Proving the ground-state spin of a seven-site cluster with 11 bonds as a hopping varies

The seven sites have one orbital each, and the 11 bonds are 1–2–3–4–5, 6–7, 1–4, 1–5, 2–4, 2–5, 3–6 and 3–7. The Hamiltonian is H = −Σ tᵢⱼhᵢⱼ + U Σ nᵢ↑nᵢ↓, where hᵢⱼ = Σσ (c†ᵢσ cⱼσ + h.c.) hops along a bond. The hopping tᵢⱼ is −0.3 on 1–5, and −1 on the other bonds, with U = 4.

Let H(λ) be this Hamiltonian with the hopping on 3–6 and 3–7 multiplied by λ. E(S) is the finite model's lowest energy with four electrons and total spin S. Which spin is lowest at each point of 1.6 ≤ λ ≤ 2.4?

Lower bounds are rounded down, intervals where the spin is proved are rounded inwards, and those that contain a crossing outwards. Percentages come from the printed intervals.

Values on a grid prove nothing in between, but each E is a minimum of functions linear in λ, and so is concave. It therefore lies above the chord through any two lower bounds, between their points, and below the straight line ⟨H(λ)⟩ of any one trial state, whose slope is that state's hopping energy on the scaled bonds per unit λ. The lower bounds below come from verified Cholesky factorizations (the numbers of multiplets are 196 for S = 0 and 210 for S = 1; 0.3 s in all), and the lines from the lowest state at each point, rounded upwards.

λ | E(0) ≥ | line above E(0) | E(1) ≥ | line above E(1) | other spins ≥
1.6 | −5.9679 | −3.7822 − 1.3659λ | −5.8841 | −3.7577 − 1.3289λ | −5.4275
2 | −6.5511 | −3.4545 − 1.5482λ | −6.4681 | −1.7289 − 2.3695λ | −5.9566
2.12 | −6.7401 | −3.3407 − 1.6034λ | −6.7557 | −1.6215 − 2.4217λ | −6.1172
2.2 | −6.9138 | −1.4449 − 2.4858λ | −6.9506 | −1.5563 − 2.4519λ | −6.2246
2.4 | −7.4175 | −1.3045 − 2.547λ | −7.4476 | −1.4129 − 2.5144λ | −6.4944

The lines above E(0) from λ = 1.6 and 2 meet at λ ≈ 1.7976, at a height of −6.2375. The nearest rival chord, under E(1), is at −6.1726 there and clears both ends too, so S = 0 on that whole interval. Between λ = 2 and 2.12, the chord under E(1) minus the line −3.4545 − 1.5482λ above E(0) goes from 0.0828 to −0.019016, which gives S = 0 from 2 up to 2.097. Between λ = 2.12 and 2, the chord under E(0) minus the line −1.6215 − 2.4217λ above E(1) goes from 0.015404 to −0.0862, which gives S = 1 from 2.12 down to 2.102. The points were chosen one at a time, each near the middle of a long stretch that was still open. Using every interval's chords and the lines from its two ends, they decide this much:

point added | proved | share of the range left open
1.6 and 2.4 | S = 0 on (1.6, 1.741); S = 1 on (2.358, 2.4) | 77%
2 | S = 0 on (1.6, 2.091); S = 1 on (2.315, 2.4) | 28%
2.2 | S = 0 on (1.6, 2.095); S = 1 on (2.143, 2.4) | 6.0%
2.12 | S = 0 on (1.6, 2.1); S = 1 on (2.102, 2.4) | 0.25%

The singlet and the triplet cross somewhere in 2.100 ≤ λ ≤ 2.102. At λ = 2.12 their lines' slopes are −1.6034 and −2.4217, so raising λ favours the triplet.